Rydberg blockade on a 40-site patch of the kagome lattice, at detuning Δ = 1

40 atoms sit on a triangular grid of spacing 1 (dots are empty):
   .   .   1   .   2   .   .
 .   3   4   5   6   7   8
   .   9   .  10   .  11   .
12  13  14  15  16  17  18
  19   .  20   .  21   .  22
23  24  25  26  27  28  29
   .  30   .  31   .  32   .
 .  33  34  35  36  37  38
   .   .  39   .  40   .   .
A radius of 2.3 blockades 206 pairs. No such pair may be doubly excited. In units of half the Rabi frequency, H = −Σ σˣᵢ − Δk on the allowed configurations, where k counts excited atoms and Δ = 1. Bound the lowest energy E₀.

Bounds, including those on Hψ/ψ, ⟨k⟩ and the cliques' levels, are rounded outwards (lower ones down, upper ones up). Widths come from the printed bounds.

Keeping the blockade only inside the cliques {1,3,4,5,9}, {2,6,7,8,11}, {10,14,15,16}, {12,13,19,23,24}, {17,18,21,22,28,29}, {20,25,26,27,31}, {30,33,34,35,39}, {32,36,37,38,40} enlarges the space, which can only lower the energy. Each clique is then a superatom whose drive grows as √size, with lowest level −(1 + √(1 + 4×6))/2 = −3, −(1 + √(1 + 4×5))/2 > −2.792 and −(1 + √(1 + 4×4))/2 > −2.562, so E₀ ≥ −3 − 6×2.792 − 2.562 = −22.314.

Off-diagonal elements are ≤ 0, so E₀ ≥ min Hψ/ψ for any ψ > 0 (Barta). The N(k) configurations with k excitations leave at most F(k) atoms free to be excited. Take ψ = 0.56ᵏ. Then Hψ/ψ (last column) is lowest for an excited set that leaves the most free:
k | N | such a set | F | −k/0.56 − k − 0.56F ≥
0 | 1 | {} | 40 | −22.4
1 | 40 | {8} | 33 | −21.27
2 | 574 | {8,22} | 28 | −21.26
3 | 3724 | {8,22,38} | 24 | −21.8
4 | 11,336 | {1,8,22,38} | 18 | −21.23
5 | 15,500 | {1,8,12,22,38} | 12 | −20.65
6 | 8697 | {1,8,12,16,22,38} | 7 | −20.64
7 | 1652 | {1,8,16,22,31,33,38} | 3 | −21.18
8 | 47 | {1,7,12,15,22,31,33,38} | 0 | −22.29
So this ψ gives E₀ ≥ −22.40. From above, ψ = 0.5ᵏ weights the rows by N×0.25ᵏ ≈ 1, 10, 35.9, 58.2, 44.3, 15.1, 2.12, 0.101, 0.000717. The unrounded weights give ⟨k⟩ ≥ 3.134, so E₀ ≤ −(1 + 2/0.5)⟨k⟩ ≤ −15.67.

Now let ψ be any function of k. Barta gives E₀ ≥ −21.06 if every ratio r(k) = ψ(k+1)/ψ(k) has F(k)r(k) ≤ 21.06 − k − k/r(k−1). Rounding each down:
  r(0) = 21.06/40 → 0.5265
  r(1) = (21.06 − 1 − 1/0.5265)/33 → 0.5503
  r(2) = (21.06 − 2 − 2/0.5503)/28 → 0.5509
  r(3) = (21.06 − 3 − 3/0.5509)/24 → 0.5255
  r(4) = (21.06 − 4 − 4/0.5255)/18 → 0.5249
  r(5) = (21.06 − 5 − 5/0.5249)/12 → 0.5445
  r(6) = (21.06 − 6 − 6/0.5445)/7 → 0.5772
  r(7) = (21.06 − 7 − 7/0.5772)/3 → 0.6441
and finally 21.06 − 8 − 8/0.6441 ≈ 0.64 ≥ 0. This is a tridiagonal eigenproblem with squared off-diagonals (k+1)F(k) = 40, 66, 84, 96, 90, 72, 49, 24. Rayleigh's upper bound replaces F(k) by its mean (k+1)N(k+1)/N(k), giving 40, 2²×574/40 ≈ 57.4, 3²×3724/574 ≈ 58.4, 4²×11336/3724 ≈ 48.7, 5²×15500/11336 ≈ 34.2, 6²×8697/15500 ≈ 20.2, 7²×1652/8697 ≈ 9.31, 8²×47/1652 ≈ 1.82.

Barta's and Rayleigh's bounds, each optimized separately, with parameters counted after symmetry and widths relative to the 8.4476 that driving provably gains below −8:
  ψ(k), from the two tridiagonal eigenvalues (8 parameters): [−21.0545, −15.7610], 63%
  a factor per excited atom (22 parameters, 0.3 s): [−21.2056, −16.2653], 58%
  × a function of k (29 parameters, 0.6 s): [−19.1817, −16.3041], 34%
  × a factor per free atom (51 parameters, 2 s): [−17.3183, −16.4278], 11%
  eigenvector (all 41,571 configurations, 0.1 s): [−16.4477, −16.4476]

Eigenvectors also give E₀ ≥ −15.5554 at Δ = 0.75 and −17.4292 at 1.25. By concavity in Δ, the ground state's ⟨k⟩ lies between 4(16.4476 − 15.5554) = 3.5688 and 4(17.4292 − 16.4476) = 3.9264.